Can H₁₂¹¹⁺ as a staggered pentagonal dumbbell hold together at any size?

Nucleus 1 (charge 1) is at (0,0,0.4a); nucleus 2 (charge 1) is at (0,0,−0.4a); nuclei 3–7 (charge 1) are at height z = 0.8a, 0.85a from the z axis, at azimuths 0°, 72°, …, 288°; nuclei 8–12 (charge 1) are at height z = −0.8a, 0.85a from the z axis, at azimuths 36°, 108°, …, 324°. They are held fixed. An electron in ℝ³, at distances r₁, …, r₁₂ from them, has H = −½Δ − 1/r₁ − … − 1/r₁₂ in atomic units. Does its ground energy E(a), plus the nuclear repulsion, ever fall below hydrogen's −0.5? If the charges are multiplied by t, below which t* does some size fall under the scaled atom's −0.5t²?

Bounds are rounded outwards (lower ones down, upper ones up), with coefficients of −1/a² rounded up and sizes after "up to" rounded down. The gap comes from the printed bounds.

The point group D₅d makes the sites within {1,2} and {3–12} equivalent. The repulsion is u/a with u = 1/0.8 + 10/0.939 + 10/0.999 + 10/1.47 + 10/1.62 + 10/1.68 + 10/2.11 + 5/2.33, which with exact distances is between 47.7 and 47.8. So H₁₂¹¹⁺ can be bound only where B = a(−0.5 − E) exceeds u.

Large a. For any vector field F, ‖∇ψ + Fψ‖² ≥ 0 shows that E is above the least value of W = potential + ½div F − ½F². Take F radial, of size Z(1 − r²/(0.4a)²), within 0.4a of each nucleus Z, and zero elsewhere. There the other charges Z′, at distances xa, attract by at most Φ/a + Gr/a², with Φ = Σ Z′/x and G = Σ Z′/(x(x − 0.4)). So W ≥ −Z²/2 − Φ/a − Gr/a² + (Z²r²/2 − 2Zr)/(0.4a)². Minimizing over r leaves −Z²/2 − Φ/a − (2 + 0.16G/Z)²/(0.32a²). Outside, W is harmonic, and it jumps up on leaving a sphere, so it is no lower. With exact distances and Φ and G rounded up, E is above the least of these:
site 1: Φ = 1/0.8 + 5/0.939 + 5/1.47 ≈ 9.98 and G = 1/(0.8×0.4) + 5/(0.939×0.539) + 5/(1.47×1.07) ≈ 16.17, giving −0.5 − 9.98/a − 65.8/a²;
site 3: Φ = 1/0.939 + 2/0.999 + 1/1.47 + 2/1.62 + 2/1.68 + 2/2.11 + 1/2.33 ≈ 7.55 and G = 1/(0.939×0.539) + 2/(0.999×0.599) + 1/(1.47×1.07) + 2/(1.62×1.22) + 2/(1.68×1.28) + 2/(2.11×1.71) + 1/(2.33×1.93) ≈ 8.67, giving −0.5 − 7.55/a − 35.9/a².

Small a. E rises with a (Lieb–Simon) from the united atom's −72, so B ≤ u up to a = 47.7/71.5 ≥ 0.66. Birman–Schwinger floors carry that on. They keep one shell of Sturmians a site, and overstate the attraction by giving all later shells the next one's strength, 1/2:
E(0.66) ≥ −22.3 covers a ≤ 47.7/21.8, so up to 2.1.
From 2.1 on, the large-a formula gives B ≤ 41.4 ≤ 47.7. So no size of this H₁₂¹¹⁺ is bound. It takes one step with one shell (10 ms) and one step with 2 shells (10 ms).

Charges times t, at size a/t, have t² times the energy and t³ times the repulsion, so t* = sup B/u. (Below it the cluster beats one atom and bare nuclei, though it may still break up in other ways.) The floors below use 16 shells, or where starred Neumann bracketing with a sphere around each nucleus. Between rows E rises, and a²E lies above its chord, being a minimum of functions linear in a. That gives a ceiling on B throughout the stretch from the row before. The last column, from Gaussians, is uncertified.
a | E ≥ | B ≤ | B ≤, throughout | B ≈
0.6 | −14.99 | 8.70 | 9.00 | 8.69
1.2 | −8.548 | 9.66 | 9.66 | 9.66
1.8 | −6.060 | 10.01 | 10.01 | 10.01
2.4 | −4.733 | 10.16 | 10.16 | 10.15
3 | −3.907 | 10.23 | 10.23 | 10.21
3.6 | −3.343 | 10.24 | 10.25 | 10.22
4.8 | −2.629 | 10.22 | 10.27 | 10.18
6 | −2.202 | 10.22 | 10.25 | 10.11
7.2 | −1.927 | 10.28 | 10.29 | 10.06
9.6 | −1.615 | 10.71 | 10.71 | 10.00
12 | −1.471 | 11.66 | 11.66 | 9.98
14.4 | −1.407 | 13.07 | 13.07 | 9.97
18 | −1.236* | 13.25 | 13.29 | 9.97
24 | −1.026* | 12.63 | 13.26 | 9.97
Beyond 24, the large-a formula gives B ≤ 12.73. At a = 3 a Sturmian trial function has E ≤ −3.899, so B reaches 10.19. The ceiling 13.29 comes from 14.4 ≤ a ≤ 18, where B is really about 9.97, so most of the slack there is in the floors. So 10.19/47.8 ≤ t* ≤ 13.29/47.7, or t* is in [0.213, 0.279], a gap of 31% of the lower end.